Moment hierarchy for a Kitaev–Heisenberg-type model on a bond-depleted checkerboard lattice, K = (−1, −1), J = −0.2

Spins 1/2 with Pauli matrices σ = (X, Y, Z) sit on an infinite checkerboard lattice with 1/2 of its bonds removed. Its 2D cell has six sites (A1 to A6), and A5(−1,0) is A5 shifted by (−1,0) cells. Each cell's nine bonds form two symmetry classes:
class 1, K₁ = −1: x-bond A1–A6; y-bond A2–A3; z-bond A4–A5 (making dimers)
class 2, K₂ = −1: x-bonds A2–A4, A3–A5(−1,0); y-bonds A1–A4(−1,−1), A5–A6(0,1); z-bonds A1–A2, A3–A6(1,0) (making chains)
H = Σ K σᵞᵢσᵞⱼ + J Σ σᵢ·σⱼ counts each bond once, with J = −0.2. Here γ is the bond's own axis. Bound the ground-state energy per site, e.

Bounds and proved ranges are rounded outwards (lower ends down, upper ends up). Gaps and percentages come from the printed numbers.

Let k₁, k₂ be the means of ⟨σᵞσᵞ⟩ over each class and c₁, c₂ those of ⟨σ·σ⟩ over each class. Then e = −0.5 k₁ − k₂ − 0.1 c₁ − 0.2 c₂. A symmetry that permutes the bonds' axes permutes X, Y and Z with them, by a rotation that includes time reversal if the permutation is odd. One bond is diagonal in Bell states, with levels 1.6, 0.8, −1.2, −1.2. Term by term, e ≥ −(3/2) × 1.2 = −1.8000.

Any state bounds e from above. These repeat a unit along the given cell vectors, perhaps with commuting or disjoint gates on top, so that interval arithmetic can evaluate them on the infinite lattice.
optimized unit | repeated by | e ≤
six unentangled spins | (1,0) (0,1) | −0.8 + 10⁻⁶
six spins with 9 commuting gates exp(−iθSᶻSᶻ), one a bond, in local axes | (1,0) (0,1) | −0.9661
one 12-site cluster | (2,0) (1,−1) | −0.9352
one 16-site and one 2-site cluster joined by three 4-site and two 3-site gates | (2,1) (1,−1) | −0.9763

The matrix ⟨P†Q⟩ over any list of operators is positive semidefinite in every state. A ground state averaged over symmetries keeps its energy, so entries can be equated under translations and 6 point operations, and many vanish or coincide by spin symmetries and time reversal. Optimizing over the remaining entries, or moments, is a semidefinite program, whose dual certificate is verified in interval arithmetic. The list is centred on A1, with 1 included, and reach is the sum of an operator's sites' distances from the centre, in bonds. For example, with A1, A6, A4(−1,−1), A2 as sites 0 to 3, the matrix's real part includes
P \ Q | X₀ | X₁ | X₂ | iZ₀Y₂ | iZ₀Y₃
X₀ | 1 | k₁ | ⟨X₀X₂⟩ | k₂ | ⟨X₀X₂⟩
X₁ | k₁ | 1 | ⟨X₁X₂⟩ | 0 | 0
X₂ | ⟨X₀X₂⟩ | ⟨X₁X₂⟩ | 1 | −⟨Z₀Z₂⟩ | 0
iZ₀Y₂ | k₂ | 0 | −⟨Z₀Z₂⟩ | 1 | ⟨Y₂Y₃⟩
iZ₀Y₃ | ⟨X₀X₂⟩ | 0 | 0 | ⟨Y₂Y₃⟩ | 1

rung | operators added (how many) | moments | e ≥ | relative gap to −0.9763 | uncertified k₁, k₂, c₁, c₂ | seconds
1 | X, Y, Z to reach 1 (12); H's own bond strings to reach 1 (9) | 15 | −1.1442 | 17% | 0.58, 0.58, 0.93, 0.93 | <0.1
2 | X, Y, Z to reach 3 (66); H's own bond strings to reach 3 (27) | 330 | −1.1442 | 17% | 0.58, 0.58, 0.93, 0.93 | <0.1
3 | other Pauli strings on bonds to reach 1 (18) | 330 | −1.0798 | 11% | 0.56, 0.56, 0.82, 0.83 | <0.1
4 | products of spins two steps apart to reach 2 (81) | 825 | −1.0660 | 9.2% | 0.56, 0.56, 0.76, 0.76 | 0.4
5 | three-spin products to reach 2 (81) | 1365 | −1.0653 | 9.1% | 0.56, 0.56, 0.75, 0.75 | 1
6 | H's own bond strings to reach 5 (63); other Pauli strings on bonds to reach 3 (54); three-spin products to reach 3 (243) | 3531 | −1.0279 | 5.3% | 0.53, 0.53, 0.79, 0.79 | 11
Three-spin products live on connected triples.

Starting from rung 5's −1.0653, each group of operators is either dropped or extended by one shell, and the extensions' gains were used to choose rung 6:
operators | e ≥ if dropped | next reach (how many) | moments | e ≥ if extended
X, Y, Z | −1.0678 | 4 (126) | 2772 | −1.0606
H's own bond strings | −1.0660 | 5 (63) | 2391 | −1.0417
other Pauli strings on bonds | −1.0678 | 3 (54) | 1581 | −1.0614
products of spins two steps apart | −1.0724 | not run | – | –
three-spin products | −1.0660 | 3 (243) | 2505 | −1.0299
Dropping products of spins two steps apart costs most, 0.0071 or 8.0% of that rung's gap. Of the extensions that were run, that of three-spin products gains most, 0.0354 or 40% of that rung's gap. Adding other Pauli strings on bonds gained 0.0644 at first, but only 0.0025 of that is lost by dropping them now.

Rung 6 raises the −1.8000 found by hand to −1.0279, with a separate certificate that isn't printed. So −1.0279 ≤ e ≤ −0.9763, which is 0.1763 to 0.2279 below the unentangled state's −0.8. Diagonalizing 12 sites with periods (2,0) (1,−1) gives an uncertified −0.9858. Minimizing and maximizing a mean under rung 5 and e ≤ −0.9763 bounds it too.
symmetry-averaged mean | rung 6, uncertified | best trial state | proved range
k₁ | 0.527 | 0.483 | 0.154 to 0.850
k₂ | 0.527 | 0.483 | 0.334 to 0.689
c₁ | 0.791 | 0.839 | not run
c₂ | 0.791 | 0.841 | 0.302 to 0.973

At other values of J, rung 5 and a state with commuting gates, its repeating unit and angles chosen afresh for each row, give these bounds, beside the rung's uncertified means:
J | e ≥ | e ≤ | relative gap | k₁ | k₂ | c₁ | c₂
−0.8 | −1.8469 | −1.7938 | 3.0% | 0.49 | 0.49 | 0.93 | 0.93
−0.6 | −1.5716 | −1.5100 | 4.1% | 0.51 | 0.51 | 0.90 | 0.90
−0.4 | −1.3077 | −1.2325 | 6.1% | 0.53 | 0.53 | 0.85 | 0.85
0 | −0.8661 | −0.7204 | 20% | 0.58 | 0.58 | 0.58 | 0.58
0.2 | −0.7305 | −0.6568 | 11% | 0.55 | 0.54 | 0.33 | 0.26
0.6 | −0.7996 | −0.7494 | 6.7% | 0.15 | 0.04 | −0.63 | −0.83